Temple's bound with a proved gap for a 12-site piece of the triangular lattice in the Hubbard model

The sites, with one orbital each, lie on a triangular grid:

 1   2   3       4
   5   6   7   8   9
10  11  12

The 20 nearest-neighbour bonds are 1–2–3, 5–6–7–8–9, 10–11–12, 1–5, 2–5, 2–6, 3–6, 3–7, 4–8, 4–9, 5–10, 5–11, 6–11, 6–12 and 7–12. The Hamiltonian is H = −t Σ hᵢⱼ + U Σ nᵢ↑nᵢ↓, where hᵢⱼ = Σσ (c†ᵢσ cⱼσ + h.c.) hops along a bond. Here t = 1 and U = 8, so energies are in units of t.

With four electrons and total spin 0, this finite lattice model has 1,716 multiplets, with energies E₀ ≤ E₁ ≤ …. We bound E₀ from both sides, using only products of the Hamiltonian with vectors.

Bounds are rounded outwards: lower ones (including Temple's ρ) down, and upper ones (the mean energies) up. Differences and percentages come from the printed numbers.

Temple's inequality says that a state with mean energy m and variance σ² gives E₀ ≥ m − σ²/(ρ − m), provided that m < ρ ≤ E₁. It follows from ⟨(H − E₀)(H − ρ)⟩ ≥ 0. A Ritz value for E₁ is an upper bound, so it can't serve as ρ. But the repulsion is positive, so no level Eⱼ falls as U grows, and at U = 0 all are known. The one-electron levels are −3.9492, −2.2485, −1.6086, −1.4142, 0, 0.2302, 1 (twice), 1.3926, 1.4142, 2 and 2.1836. Listing their occupations from the lowest up, the free singlets begin:

level | occupations | energy
E₀ | 22 | −12.3954
E₁ | 211 | −11.7555
E₂ | 2101 | −11.5611
E₃ | 202 | −11.1156
E₄ | 2011 | −10.9212
E₅ | 2002 | −10.7268
E₆ | 21001 | −10.1469

The free E₁ gives ρ = −11.756, but at U = 8 the best trial state has m = −10.914254, which is above it. So start from E₆ ≥ −10.147 and raise U in steps, with the start and the steps planned from the numerical low spectrum up to the final U. Eⱼ ≥ x means that at most j levels lie below x, so finding i of them in a window under x leaves at most j − i below the window, there and at all larger U. Residuals verify each value to 10⁻⁴ (0.04 s in all, without the planning).

U | known | eigenvalues found below that | conclusion
1.25 | E₆ ≥ −10.147 | −10.1625 | E₅ ≥ −10.163
2.2 | E₅ ≥ −10.163 | −10.1810 | E₄ ≥ −10.182
3.1 | E₄ ≥ −10.182 | −10.1983 | E₃ ≥ −10.199
6.6 | E₃ ≥ −10.199 | −10.2052 | E₂ ≥ −10.206
8 | E₂ ≥ −10.206 | −10.4355 | E₁ ≥ −10.436

So ρ = −10.436 is valid at U = 8, whereas such a chain from E₄ or E₅ is estimated to end near −11.02 or −11.03. The trial states are Lanczos vectors grown from the free ground singlet, which has Σ⟨nᵢ↑nᵢ↓⟩ = 2×0.004 + 2×0.020 + 2×0.009 + 2×0.038 + 0.052 + 0.064 + 0.046 + 0.096 = 0.400, and so m ≈ −12.3954 + 8×0.400. The tridiagonal matrix begins with −9.20, 2.76, 11.07, 1.64, 1.22 on its diagonal and 4.41, 5.15, 8.90, 6.46 beside it. Lehmann's bound is Temple's for the vector of the same Krylov space that makes it highest. Widths are shares of the 1.72 that m gains in all.

Lanczos steps | m ≥ E₀ | σ² | ρ − m | Temple | width | Lehmann | width
0 | −9.195 | 19.4 | −1.241 | no bound | – | no bound | –
1 | −10.644 | 2.59 | 0.208 | −23.1 | 724% | −22.4 | 683%
2 | −10.7717 | 0.496 | 0.3357 | −12.25 | 86% | −12.01 | 72%
3 | −10.829 | 0.276 | 0.393 | −11.54 | 41% | −11.26 | 25%
4 | −10.866 | 0.1306 | 0.430 | −11.17 | 18% | −11.04 | 10%
6 | −10.901 | 0.0802 | 0.465 | −11.08 | 10% | −10.957 | 3.3%
8 | −10.910 | 0.0166 | 0.474 | −10.946 | 2.1% | −10.925 | 0.87%
10 | −10.9131 | 0.00591 | 0.4771 | −10.926 | 0.75% | −10.9174 | 0.25%
12 | −10.91398 | 0.00129 | 0.47798 | −10.9167 | 0.16% | −10.9152 | 0.071%
15 | −10.91423 | 0.000156 | 0.47823 | −10.91456 | 0.019% | −10.91438 | 0.0087%
20 | −10.914254 | 0.0000015 | 0.478254 | −10.914258 | 0.00023% | −10.914257 | 0.00017%

Taking E₀ ≈ −10.914254, after six steps the upper bound is off by 0.013 and Temple's by 0.17. The inequality allows the admixed states to sit at ρ, 0.478 above E₀, while their typical excitation energy σ²/(m − E₀) is 0.0802/0.013 ≈ 6.2. Temple's last bound is −10.914258, and Lehmann's best gives −10.914257 ≤ E₀ ≤ −10.914254. This singlet is nondegenerate, with the next at least 0.478254 higher.